Bazley's bounds for two particles in a two-dimensional trap, with Lorentzian repulsion

Two particles in ℝ² have H = ½(p₁² + p₂² + r₁² + r₂²) + V in oscillator units, with V = 20/(4 + r²) at distance r. E is the second level with relative angular momentum 0 (as for bosons) and an unexcited centre of mass.

Bounds are rounded outwards (lower ones down, upper ones up). Gaps come from the printed numbers.

Write the state as f(r) times the free exp(−r²/4). On f, H = 2 + K + V, and means ⟨…⟩ have the weight r exp(−r²/2). Here Krᵏ = k rᵏ − k² rᵏ⁻², so Kr² = −4 + 2r² and Kr⁴ = −16r² + 4r⁴. ⟨Krᵏ⟩ = 0 gives ⟨r²⟩ = 2, ⟨r⁴⟩ = 8, ⟨r⁶⟩ = 48, ⟨r⁸⟩ = 384 and ⟨r¹⁰⟩ = 3840.

K has eigenfunctions f₀ = 1, f₁ = 1 − (1/2)r² and f₂ = 1 − r² + (1/8)r⁴, at 0, 2 and 4, and ⟨f₁²⟩ = ⟨1 − r² + (1/4)r⁴⟩ = 1 − 2 + 2 = 1 and ⟨f₂²⟩ = ⟨1 − 2r² + (5/4)r⁴ − (1/4)r⁶ + (1/64)r⁸⟩ = 1 − 4 + 10 − 12 + 6 = 1. If P projects on the first n, Schwarz's inequality gives Bazley's V ≥ P(PV⁻¹P)⁻¹P. K plus this smaller operator is an n × n matrix with all other levels untouched, so its levels are lower bounds. V⁻¹ = (4 + r²)/20 needs
⟨f₀|4 + r²|f₀⟩ = ⟨4 + r²⟩ = 4 + 2 = 6
⟨f₀|4 + r²|f₁⟩ = ⟨4 − r² − (1/2)r⁴⟩ = 4 − 2 − 4 = −2
⟨f₁|4 + r²|f₁⟩ = ⟨4 − 3r² + (1/4)r⁶⟩ = 4 − 6 + 12 = 10
⟨f₀|4 + r²|f₂⟩ = ⟨4 − 3r² − (1/2)r⁴ + (1/8)r⁶⟩ = 4 − 6 − 4 + 6 = 0
⟨f₁|4 + r²|f₂⟩ = ⟨4 − 5r² + r⁴ + (3/8)r⁶ − (1/16)r⁸⟩ = 4 − 10 + 8 + 18 − 24 = −4
⟨f₂|4 + r²|f₂⟩ = ⟨4 − 7r² + 3r⁴ + (1/4)r⁶ − (3/16)r⁸ + (1/64)r¹⁰⟩ = 14.
Normalized, V⁻¹ ≈ [[0.3000, −0.1000, 0], [−0.1000, 0.5000, −0.2000], [0, −0.2000, 0.7000]], which is inverted before rounding.
For n = 2, inverting and adding K gives [[3.571, 0.714], [0.714, 4.143]], with second eigenvalue 3.857 + √(0.286² + 0.714²) ≈ 4.626. Merging all its eigenvalues, 3.088 and 4.626, with the untouched 4, 6, … leaves E − 2 ≥ 4.000.
For n = 3, inverting and adding K gives [[3.605, 0.814, 0.233], [0.814, 4.442, 0.698], [0.233, 0.698, 5.628]], with second eigenvalue 4.493 < 6, so E − 2 ≥ 4.493.

Rayleigh–Ritz in the same functions gives upper bounds. Here are the bounds on E − 2, with gaps relative to V's shift of this level, about 2.50.
n | lower | upper | gap
2 | 4.000 | 5.021 | 41%
3 | 4.4934 | 4.5017 | 0.33%
4 | 4.49727 | 4.49780 | 0.021%
8 | 4.4976303 | 4.4976315 | 4.8×10⁻⁵%
16 | 4.49763134172 | 4.49763134246 | 3.0×10⁻⁸%
Altogether 6.49763134172 ≤ E ≤ 6.49763134246.